The least central charge that holds a charge −1/6 of mass 12 beside an electron, in an S state

In continuous space, with ħ = 1, take particle 1 of mass 1 and charge −1, particle 2 of mass 12 and charge −1/6, and a fixed centre of charge Z:
H = p₁²/2 + p₂²/24 − Z/r₁ − Z/(6r₂) + 1/(6r₁₂),
with r₁ and r₂ measured from the centre. The sector with L = 0 and even parity has a level below the 1s energy of particle 1 and the centre exactly when Z exceeds a critical value Z*. Enclose Z*.

Bounds are rounded outwards (lower ones down, upper ones up). Gaps come from the printed numbers, as does the percentage, which is rounded down.

Scaling. In the Bohr units of particle 1 and the centre, with λ = 1/Z, binding means that M(λ) = p₁²/2 + (1/12)p₂²/2 − 1/r₁ − 1/(6r₂) + λ/(6r₁₂) + ½ has a negative level. M rises with λ, so one trial function bounds λ* = 1/Z* from below. An upper bound needs a proof that M ≥ 0.

Counting levels. With Π the projector on particle 1's 1s state, Cauchy–Schwarz gives 1/r₁₂ ≥ Π/d(r₂), where d(r) = r + 1/r − (1/r + ½)exp(−2r) is the mean of r₁₂ in that state. Outside Π, M is then at least ½ − ⅛ − 1/6 = 5/24. So M has no more negative levels than p²/24 + v in the s wave, with v = (1/6)(λ/d − 1/r). At λ = 1, v is −0.23, −0.074, −0.016, −0.0024, −3.2e-4 and −4.1e-5 at r = 0.5, 1, 2, 4, 8 and 16. By Sturm's theorem, the nodes of the zero-energy solution in a step potential below v bound the number of levels:
λ | nodes at r | levels, at most
1 | 1.2 | 1
1.02 | 1.2 | 1
1.725 | none | 0
The projection alone thus gives λ* ≤ 1.725.

Temple's bound for a coupling. M = M(1) has at most one negative direction, so any ψ with ⟨M⟩ < 0 gives M ≥ −|Mψ⟩⟨Mψ|/|⟨M⟩|. Cauchy–Schwarz bounds |Mψ⟩⟨Mψ| by K × 1/(6r₁₂), with K = ⟨Mψ|6r₁₂|Mψ⟩. Hence λ* ≤ 1 + K/|⟨M⟩|, while any ψ gives λ* ≥ 1 − ⟨M⟩/⟨1/(6r₁₂)⟩. The two sides are optimized separately and evaluated in interval arithmetic, among
ψ = P(Ω) exp(−r₁ − 1.4r₂) + P(Ω − 1) exp(−2r₁ − 5.8r₂),
where each P(n) is any polynomial of degree n in r₁, r₂, r₁₂ (absent for n < 0).
Ω | terms | λ* ≥ | λ* ≤ | gap/(λ* − 1) | seconds
0 | 1 | 1.25 | 4.36 | 8.4 | 0.01
1 | 5 | 1.34 | 2.21 | 2.3 | 0.01
2 | 14 | 1.370 | 1.446 | 0.20 | 0.02
3 | 30 | 1.371 | 1.382 | 0.030 | 0.06
4 | 55 | 1.37213 | 1.37301 | 0.0024 | 0.2
5 | 91 | 1.37215 | 1.37229 | 3.8e-4 | 0.6
6 | 140 | 1.372159 | 1.372185 | 7.0e-5 | 2
7 | 204 | 1.3721613 | 1.3721679 | 1.8e-5 | 4
8 | 285 | 1.3721619 | 1.3721643 | 6.5e-6 | 8
9 | 385 | 1.37216215 | 1.37216304 | 2.4e-6 | 20
At Ω = 3, for example, the upper bound's function has ⟨M⟩ ≈ −0.0396 and K ≈ 0.0151. Gaps are divided by λ* − 1 ≈ 0.372. The best bounds give 0.72877637 ≤ Z* ≤ 0.72877685.

What mattered at Ω = 7:
restriction | terms | λ* ≥ | λ* ≤ | gap/(λ* − 1)
no r₁₂ in P | 64 | 1.34 | 1.95 | 1.6
only even powers of r₁₂ | 120 | 1.371 | 1.451 | 0.22
P linear in r₁₂ | 113 | 1.3719 | 1.3815 | 0.026
without exp(−2r₁ − 5.8r₂) | 120 | 1.37215 | 1.37234 | 5.1e-4

What follows. Binding survives a net Coulomb repulsion at long range, down to a central charge at least 27.12% below 1. In the last four rungs the best trial function at its threshold has ⟨r₁₂⟩ = 2.21, 2.21, 2.21 and 2.21 (uncertified), and in the last ⟨1/r₁₂⟩ = 0.629. For Z between Z* and 1, and at 1 itself, the sector has exactly one bound level.